21 free fermions in a dodecomino

A B C · ·
D E F G H
I J K · L

A to L are unit squares. Spinless fermions fill the lowest 21 levels λₙ of the continuum −∇² in their union, which has hard walls. Bound each level and the total energy. Which level is sin πx sin πy?

Bounds are rounded outwards (lower ones down, upper ones up). Gaps and percentages come from the printed bounds.

With area 12, the Li–Yau bound on the sum is 2π×21²/12 ≥ 230.9. Cutting the region into rectangles, and freeing each side that isn't entirely wall, lowers every level. A rectangle's levels are π² times the sum of (half-waves/length)² along x and y:

piece | size | hard on | levels/π²
ABCDEFIJK | 3×3 | left, bottom, top | (1/6)² + (1/3)² = 5/36; (1/2)² + (1/3)² = 13/36; (1/6)² + (2/3)² = 17/36; (1/2)² + (2/3)² = 25/36; (5/6)² + (1/3)² = 29/36; (1/6)² + 1 = 37/36; (5/6)² + (2/3)² = 41/36; (1/2)² + 1 = 5/4; (7/6)² + (1/3)² = 53/36; (5/6)² + 1 = 61/36; (1/6)² + (4/3)² = 65/36; (7/6)² + (2/3)² = 65/36; (1/2)² + (4/3)² = 73/36; (7/6)² + 1 = 85/36; (3/2)² + (1/3)² = 85/36; (5/6)² + (4/3)² = 89/36; too high: (3/2)² + (2/3)² = 97/36
G | 1×1 | bottom, top | 0 + 1 = 1; 1 + 1 = 2; too high: 0 + 2² = 4
HL | 1×2 | right, bottom, top | (1/2)² + (1/2)² = 1/2; (1/2)² + 1 = 5/4; (1/2)² + (3/2)² = 5/2; (3/2)² + (1/2)² = 5/2; too high: (3/2)² + 1 = 13/4

Hard partitions raise every level:

piece | size | levels/π²
ABCDEFIJK | 3×3 | (1/3)² + (1/3)² = 2/9; (1/3)² + (2/3)² = 5/9; (2/3)² + (1/3)² = 5/9; (2/3)² + (2/3)² = 8/9; (1/3)² + 1 = 10/9; 1 + (1/3)² = 10/9; (2/3)² + 1 = 13/9; 1 + (2/3)² = 13/9; (1/3)² + (4/3)² = 17/9; (4/3)² + (1/3)² = 17/9; 1 + 1 = 2; (2/3)² + (4/3)² = 20/9; (4/3)² + (2/3)² = 20/9; 1 + (4/3)² = 25/9; (4/3)² + 1 = 25/9; (1/3)² + (5/3)² = 26/9; (5/3)² + (1/3)² = 26/9; (2/3)² + (5/3)² = 29/9; (5/3)² + (2/3)² = 29/9; too high: (4/3)² + (4/3)² = 32/9
G | 1×1 | 1 + 1 = 2; too high: 1 + 2² = 5
HL | 1×2 | 1 + (1/2)² = 5/4; 1 + 1 = 2; too high: 1 + (3/2)² = 13/4

Crouzeix–Raviart levels μₙ on triangles of diameter at most h give 1/λₙ ≤ 1/μₙ + (0.1893h)² (Liu). This proves λ₂₅ ≥ 33.9, which lets the Lehmann–Goerisch method turn 24 piecewise polynomial Ritz functions into lower bounds. Level by level, there are four lower bounds and two upper ones:

n | ≥ cut | ≥ enclosing 5×3 box | ≥ Liu | ≥ Lehmann | ≤ Ritz | ≤ partitioned
1 | 1.37 | 1.49 | 2.10 | 2.10991 | 2.10992 | 2.20
2 | 3.56 | 2.67 | 5.06 | 5.08994 | 5.08995 | 5.49
3 | 4.66 | 4.64 | 5.45 | 5.47254 | 5.47256 | 5.49
4 | 4.93 | 4.78 | 8.69 | 8.72848 | 8.72850 | 8.78
5 | 6.85 | 5.96 | 9.06 | 9.14438 | 9.14442 | 10.97
6 | 7.95 | 7.41 | 9.92 | 10.00896 | 10.00899 | 10.97
7 | 9.86 | 7.93 | 10.91 | 10.96452 | 10.96453 | 12.34
8 | 10.14 | 10.26 | 13.18 | 13.26793 | 13.26795 | 14.26
9 | 11.24 | 10.70 | 14.06 | 14.14446 | 14.14449 | 14.26
10 | 12.33 | 10.96 | 14.40 | 14.48768 | 14.48769 | 18.65
11 | 12.33 | 11.44 | 16.50 | 16.63020 | 16.63024 | 18.65
12 | 14.53 | 13.42 | 18.44 | 18.60817 | 18.60819 | 19.74
13 | 16.72 | 14.25 | 18.96 | 19.11592 | 19.11594 | 19.74
14 | 17.82 | 15.30 | 19.60 | 19.73920 | 19.73921 | 19.74
15 | 17.82 | 16.18 | 21.33 | 21.55827 | 21.55841 | 21.94
16 | 19.73 | 17.94 | 21.74 | 21.93155 | 21.93158 | 21.94
17 | 20.01 | 18.59 | 23.60 | 23.84667 | 23.84680 | 27.42
18 | 23.30 | 19.12 | 26.75 | 27.04357 | 27.04414 | 27.42
19 | 23.30 | 19.73 | 27.35 | 27.63702 | 27.63769 | 28.52
20 | 24.39 | 20.44 | 28.11 | 28.49997 | 28.50027 | 28.52
21 | 24.67 | 21.09 | 28.57 | 28.93324 | 28.93375 | 31.81

Below, bracketing sums the cut and partitioned columns, and the finer Liu row and the last row sum theirs. The other rows are separate runs. Rows with a polynomial degree use Lehmann–Goerisch and Ritz, on meshes that are plain or graded towards the re-entrant corners. Liu's totals are compared with the last upper bound.

method | size | total ≥ | total ≤ | gap/upper | time
bracketing | 3 and 3 pieces | 287 | 369 | 22% | –
Liu, h = 0.35 | 540 edges | 305.5 | – | 12% | 90 ms
Liu, h = 0.088 | 9072 edges | 343.7 | – | 0.94% | 1.9 s
degree 2 | 157 functions | no bound, as Ritz value 24 is 34.16 | 361.5 | – | 20 ms
degree 3 | 379 functions | 344.1 | 347.9 | 1.1% | 60 ms
degree 3, graded | 685 functions | 345.1 | 347.6 | 0.72% | 90 ms
degree 5, graded | 2851 functions | 346.9625 | 346.9653 | 0.00081% | 0.3 s

The function sin πx sin πy vanishes on every grid line, so 2π² = 19.739… is an exact level. Only the enclosure of λ₁₄ contains it, so it is that level, and simple. It has 12 nodal domains, where Courant's theorem allows 14.